Sum-rule bounds on the π polarizability of 4-fluorophenol

4-Fluorophenol, C₆H₅FO, is the planar ring C(OH)–CH–CH–C(F)–CH–CH, numbered 1 to 6 in that order, with O7 on C1 and F8 on C4. The ring atoms lie on a circle in the yz plane, with z pointing from its centre to C1 and numbers increasing from +z towards +y, and outside bonds are radial (120° angles within substituents, O–H turned towards the next ring atom). It has C1–C2 = 1.41, C2–C3 = 1.40, C3–C4 = 1.39, C4–C5 = 1.39, C5–C6 = 1.40, C6–C1 = 1.40, C1–O7 = 1.35, C4–F8 = 1.34, O–H = 0.97 and C–H = 1.09 Å. Ĥ is the Coulomb Hamiltonian of 10 π electrons (48 more are frozen) in 8 orbitals: π₁² π₂² π₃² π₄² π₅² of Hartree–Fock (RHF) in cc-pVDZ, and the 3 virtual π combinations closest to the STO-3G space. Its rounded integrals define a finite-basis problem, not the continuum one. Energies are in Eh, with totals counted from E(RHF) = −404.436 Eh. The Fock levels are π₁ −0.687 (84% on F8), π₂ −0.594 (64% on O7), π₃ −0.483, π₄ −0.353, π₅ −0.312 (26% on C4), π₆ 0.220 (27% each on C2 and C5), π₇ 0.239 (34% on C1) and π₈ 0.453. Percentages are uncertified weights of orbitals on atoms and, below, of vectors in excitations i → a of the RHF determinant (only the largest are listed).

ψ is the lowest of 1176 ¹A′ states (in Cs). An excited state n, at ω above it, has strength s = |⟨n|Z|ψ⟩|², where Z sums the electrons' coordinates. Bound α_zz = 2Σs/ω, and likewise α_yy, in atomic units, from the sums m_k = Σsωᵏ, which are expectation values in ψ, and a sharp floor under ω. Bounds are rounded outwards. Widths are taken from the printed bounds; other table entries, intermediate steps and diagnostics use unrounded values.

Z takes ψ into 1175 excited ¹A′ states, as 48% π₅ → π₇ and 37% π₄ → π₆. The lowest (47% π₅ → π₆) has ω ≥ Δ = 0.237. Both ψ and Δ come from an untimed diagonalization, and are then verified. The sums are m₀ = 5.53063, m₁ = 2.34419, m₂ = 1.02649 and m₃ = 0.476385. Putting every ω at Δ gives Unsöld's α_zz ≤ 2m₀/Δ = 11.061/0.237 ≈ 46.7. The mean is a₁ = m₁/m₀ = 0.42386, so by convexity α_zz ≥ 11.061/0.42386 ≈ 26.0. With the variance b₁² = m₂/m₀ − a₁² ≈ 0.00595, the worst case is a 2×2 matrix with elements a₁, b₁ and a* that has one level at Δ. That needs a* = 0.237 + 0.00595/(0.42386 − 0.237) ≈ 0.2688, so α_zz ≤ 11.061/(0.42386 − 0.00595/0.2688) ≈ 27.6. From m₃ the true element is a₂ ≈ 0.8321, and 11.061/(0.42386 − 0.00595/0.8321) ≈ 26.54 is a lower bound again. In general the sums through m_2k fix k Lanczos steps, and α_zz = 2m₀/(a₁ − b₁²/(a₂ − b₂²/…)). As the derivatives of 1/ω alternate in sign, this is too low when cut off after a_k (Gauss), and too high when closed by the a* that puts a pole at Δ (Radau):
k | a_k | b_k | a* | α_zz ≥ | ≤ | width/middle
1 | 0.4239 | 0.07711 | 0.2688 | 26.0 | 27.6 | 6.0%
2 | 0.8321 | 0.2469 | 0.3453 | 26.54 | 26.67 | 0.49%
3 | 1.217 | 0.5820 | 0.6256 | 26.573 | 26.600 | 0.10%
4 | 1.364 | 0.5753 | 0.6855 | 26.5815 | 26.5883 | 0.026%

The 4 steps take 5 ms. At k = 2, Gauss puts the rounded strengths 5.352 at 0.410 and 0.178 at 0.846, and Radau 0.148 at 0.237, 5.281 at 0.419 and 0.102 at 0.945. The uncertified spectrum's main lines are 0.582 at 0.365 (55% π₅ → π₇), 0.220 at 0.377 (18% π₃ → π₇) and 4.41 at 0.415 (72% π₄ → π₆). Radau's pole at Δ gives 4.7% of its bound, but the real level only 0.020% of α_zz. The upper side has 67% of the unrounded slack. The oscillator strengths sum to 2m₁ = 4.69, against 10 active electrons.

Y takes ψ into 1175 excited ¹A′ states, as 47% π₅ → π₆ and 40% π₄ → π₇. The lowest (47% π₅ → π₆) has ω ≥ Δ = 0.237. Here m₀ = 4.434, so α_yy ≤ 8.868/0.237 ≈ 37.5, and then:
k | a_k | b_k | a* | α_yy ≥ | ≤ | width/middle
1 | 0.4355 | 0.08047 | 0.2696 | 20.3 | 21.6 | 6.2%
2 | 0.8064 | 0.3018 | 0.4067 | 20.74 | 20.90 | 0.77%
3 | 0.8303 | 0.4997 | 0.8264 | 20.806 | 20.852 | 0.22%

By each table's last row, the difference α_zz − α_yy lies in [5.7295, 5.7823], and its sign is settled at k = 1. At a frequency ν < 0.237, 2/ω becomes 1/(ω − ν) + 1/(ω + ν). At k = 4, the ν² coefficient of α_zz lies in [157.88, 158.79], and α_zz(ν) in:
ν | k = 1 | k = 2 | k = 4
0.071 | [26.8, 28.8] | [27.35, 27.54] | [27.402, 27.415]
0.14 | [29.2, 33.4] | [30.00, 30.51] | [30.092, 30.142]
0.21 | [34.5, 58.0] | [35.8, 39.7] | [36.08, 36.64]